Gap of an XYZ ferromagnet at its factorizing field on the star lattice 3.12.12

Spins ½ sit on the star lattice 3.12.12 (each site has 2 triangle bonds and 1 linking bond). H sums a term h over the bonds: P + (2/3)Q on triangle bonds and (1/2)P + (1/3)Q on linking bonds, where P projects on 3|↑↑⟩ − 5|↓↓⟩ and Q on the singlet. Bound the least nonzero level Δ in the limit of large tori.

All bounds are rounded outwards (lower ones down, upper ones up). The percentage width comes from the printed bounds.

In Pauli matrices, h = 5/12 − (79/204)XX′ + (11/204)YY′ + (1/12)ZZ′ − (2/17)(Z + Z′) on triangle bonds and h = 5/24 − (79/408)XX′ + (11/408)YY′ + (1/24)ZZ′ − (1/17)(Z + Z′) on linking bonds. The two uniform products of |↑⟩ ± (√15/5)|↓⟩ have zero energy, and overlap by 1/4 per site.

Upper bounds. Call one ground state's spin 0 and the orthogonal spin 1. Then h on triangle bonds gives 01 the energy 79/102 and 11 the energy 2/17, with amplitude 11/102 for 01 ↔ 10 and −√15/17 for 01 ↔ 11; h on linking bonds gives 01 the energy 79/204 and 11 the energy 1/17, with amplitude 11/204 for 01 ↔ 10 and −√15/34 for 01 ↔ 11. Waves of a few flips become orthogonal to both ground states on large tori. One flip spread evenly over all sites costs 2 × 15/17 + 1 × 15/34 = 75/34. The normalized uniform waves of one flip, two on triangle bonds and two on linking bonds have the matrix [[75/34,−2√15/17,−√30/34], [−2√15/17,271/102,0], [−√30/34,0,161/51]], whose lowest level gives Δ ≤ 1.91. The best one-flip Bloch wave found gives Δ ≤ 1.78. Bloch waves of all configurations within 1, 2, 3 moves of one flip (15, 41, 125 per cell, 0.07 s) give 1.70, 1.07, 1.05, and 4.2% of the best one's weight is on single flips. Allowing up to 5 moves gains nothing in the first 3 digits.

Lower bounds come from H² ≥ γH. In H², products of disjoint bonds are ≥ 0, and adjacent ones obey {h,h′} ≥ −c(h + h′), with c set by the worse parity sector of three spins:
linking then triangle, on ↓↑↑, ↑↓↑, ↑↑↓, ↓↓↓: h + h′ = [[88,−34,0,−90], [−34,102,−68,0], [0,−68,95,−45], [−90,0,−45,225]]/204, {h,h′} = [[1836,−2074,3181,−4905], [−2074,2312,−2074,3060], [3181,−2074,1836,−4905], [−4905,3060,−4905,11250]]/20808, c = 0.1534 ≤ 0.154
triangle then triangle, on ↓↑↑, ↑↓↑, ↑↑↓, ↓↓↓: h + h′ = [[61,−34,0,−45], [−34,68,−34,0], [0,−34,61,−45], [−45,0,−45,150]]/102, {h,h′} = [[1836,−2074,3181,−4905], [−2074,2312,−2074,3060], [3181,−2074,1836,−4905], [−4905,3060,−4905,11250]]/10404, c = 0.2162 ≤ 0.217
Also (2/3)h ≤ h² ≤ h on triangle bonds and (1/3)h ≤ h² ≤ (1/2)h on linking bonds. So the weakest bonds, the linking ones, are left with γ = 1/3 − 4 × 0.154 ≈ −0.28, which proves nothing.

Knabe's argument squares the star of bonds at each site, which counts each adjacent pair once and each h² twice. The star of 3 has gap ≥ 0.37. Then the weakest bonds, the triangle ones, are left with γ = 0.37 + 0.37 − 1 ≈ −0.26, which proves nothing.
The triangles of bonds have gap 43/34. Square each instead, correct the count of h², and pay c for the adjacent pairs left over. Then the weakest bonds, the linking ones, are left with γ = 1/3 − 4 × 0.154 ≈ −0.28, which proves nothing.

A semidefinite program instead splits H² − γH, sharing out its nearby products and each P and Q among clusters so that every cluster's operator is ≥ 0:
clusters added | shapes so far | unknown weights | Δ ≥ | seconds
three connected sites | 2 | 6 | 0.219 | 0.03
a site with its neighbours and all their mutual bonds | 3 | 16 | 0.309 | 0.05
all connected sets of 4 | 5 | 28 | 0.313 | 0.07
all connected sets of 5 | 8 | 69 | 0.332 | 0.2
Without the products of disjoint bonds, the last row would give 0.310.

So 0.332 ≤ Δ ≤ 1.05, a width of 68% of the upper bound.